Hydrogen in a spherical cavity: hypervirial bounds

In atomic units, H = −½∇² − 1/r acts in the 3D continuum region r < 1.5, with ψ = 0 at r = 1.5. Use moments of the density to locate E, the lowest level with ℓ = 0, and its force on the wall at r = R = 1.5, meaning −∂E/∂R at fixed potential. Levels are counted within that sector.

Bounds, including intermediate ones, are rounded outwards (lower ones down, upper ones up), and the e at which the search starts is rounded down. Gaps come from the printed numbers.

With r = 1.5x and e = 4.5E, u = r × (radial function) obeys −u″ + Qu = eu, where Q = −3/x. Let ∫u² dx = 1 and w = u′(1)². For g(0) = 0, the commutator with g∂ + ∂g gives ⟨Dg⟩ = g(1)w, where Dg = ½g‴ + 2(e − Q)g′ − Q′g. So
  g = x: w = 2e + 3⟨1/x⟩
  g = x²: w = 4e⟨x⟩ + 9
  g = x³: w = 6e⟨x²⟩ + 3 + 15⟨x⟩
  g = x⁴: w = 8e⟨x³⟩ + 12⟨x⟩ + 21⟨x²⟩
  g = x⁵: w = 10e⟨x⁴⟩ + 30⟨x²⟩ + 27⟨x³⟩
  g = x⁶: w = 12e⟨x⁵⟩ + 60⟨x³⟩ + 33⟨x⁴⟩
  g = x⁷: w = 14e⟨x⁶⟩ + 105⟨x⁴⟩ + 39⟨x⁵⟩
If Dg > 0 inside and g(1) ≤ 0, the two sides have opposite signs, so no level has that e. Dg is linear in e, so checking two energies excludes all between. The windows below are placed knowing the levels, from local-energy bounds.

Removing the wall at r = 1.5 lowers every level, to the Coulomb level n = 1, so E ≥ −1²/(2·1²) = −0.5000. The search therefore starts at e = −3.

g = 4x − 24x² + 30x³ − 19x⁵ + 9x⁶ has g(1) = 0 and
  x·Dg = e(8x − 96x² + 180x³ − 190x⁵ + 108x⁶) + 12 − 126x + 450x² − 570x³ + 27x⁴ + 297x⁵.
At e = −3 that is 12 − 150x + 738x² − 1110x³ + 27x⁴ + 867x⁵ − 324x⁶, which stays above 1.9 on 0 < x < 1, coming closest near x = 0.69.
At e = 0 that is 12 − 126x + 450x² − 570x³ + 27x⁴ + 297x⁵, which stays above 0.11 on 0 < x < 1, coming closest near x = 0.25.
This excludes −3 ≤ e ≤ 0.

g = 15x − 73x² + 21x³ + 214x⁴ − 330x⁵ + 197x⁶ − 44x⁷ has g(1) = 0 and
  x·Dg = e(30x − 292x² + 126x³ + 1712x⁴ − 3300x⁵ + 2364x⁶ − 616x⁷) + 45 − 594x + 2883x² − 5406x³ + 2910x⁴ + 1881x⁵ − 1716x⁶.
At e = 0 that is 45 − 594x + 2883x² − 5406x³ + 2910x⁴ + 1881x⁵ − 1716x⁶, which stays above 0.38 on 0 < x < 1, coming closest near x = 0.68.
At e = 1 that is 45 − 564x + 2591x² − 5280x³ + 4622x⁴ − 1419x⁵ + 648x⁶ − 616x⁷, which stays above 0.18 on 0 < x < 1, coming closest near x = 0.24.
This excludes 0 ≤ e ≤ 1.

g = x − 48x² + 239x³ − 430x⁴ + 328x⁵ − 90x⁶ has g(1) = 0 and
  x·Dg = e(2x − 192x² + 1434x³ − 3440x⁴ + 3280x⁵ − 1080x⁶) + 3 + 285x − 1575x² + 810x³ + 3456x⁴ − 2970x⁵.
At e = 9 that is 3 + 303x − 3303x² + 13716x³ − 27504x⁴ + 26550x⁵ − 9720x⁶, which stays above 1.3 on 0 < x < 1, coming closest near x = 0.35.
At e = 15 that is 3 + 315x − 4455x² + 22320x³ − 48144x⁴ + 46230x⁵ − 16200x⁶, which stays above 0.89 on 0 < x < 1, coming closest near x = 0.70.
This excludes 9 ≤ e ≤ 15.

Local-energy bounds show that the lowest level is the only one between e = 1 and 9, with the next Δ ≈ 27.9 higher. For each degree of g, linear programs extend chains of excluded windows inwards from those two values until the steps become small, each aimed part of the way to the known level and checked exactly. On what is left, any g with g(1) = 1 puts w between the extremes of Dg.
degree | new windows | e ≥ | e ≤ | gap/Δ | w ≥ | w ≤ | seconds
4 | 0 | 1.0 | 9.0 | 0.29 | 10 | 29 | 0.06
6 | 16 | 1.3 | 3.3 | 0.072 | 11.3 | 15.1 | 0.3
8 | 25 | 1.63 | 2.30 | 0.024 | 11.8 | 13.2 | 0.5
10 | 11 | 1.75 | 2.19 | 0.016 | 12.12 | 12.98 | 0.4
12 | 4 | 1.85 | 2.18 | 0.012 | 12.31 | 12.96 | 0.3
14 | 4 | 1.89 | 2.18 | 0.010 | 12.40 | 12.94 | 0.4
16 | 5 | 1.92 | 2.17 | 0.0090 | 12.45 | 12.92 | 0.5
The best of these give 0.426 ≤ E ≤ 0.483, and the force w/(2R³) = w/6.75 lies between 1.844 and 1.915.

The eigenfunction has e ≈ 1.967, ⟨1/x⟩ ≈ 2.8686, ⟨x⟩ ≈ 0.44989 and ⟨x²⟩ ≈ 0.23650 (uncertified), so the first relation reads w ≈ 3.934 + 8.606 ≈ 12.5.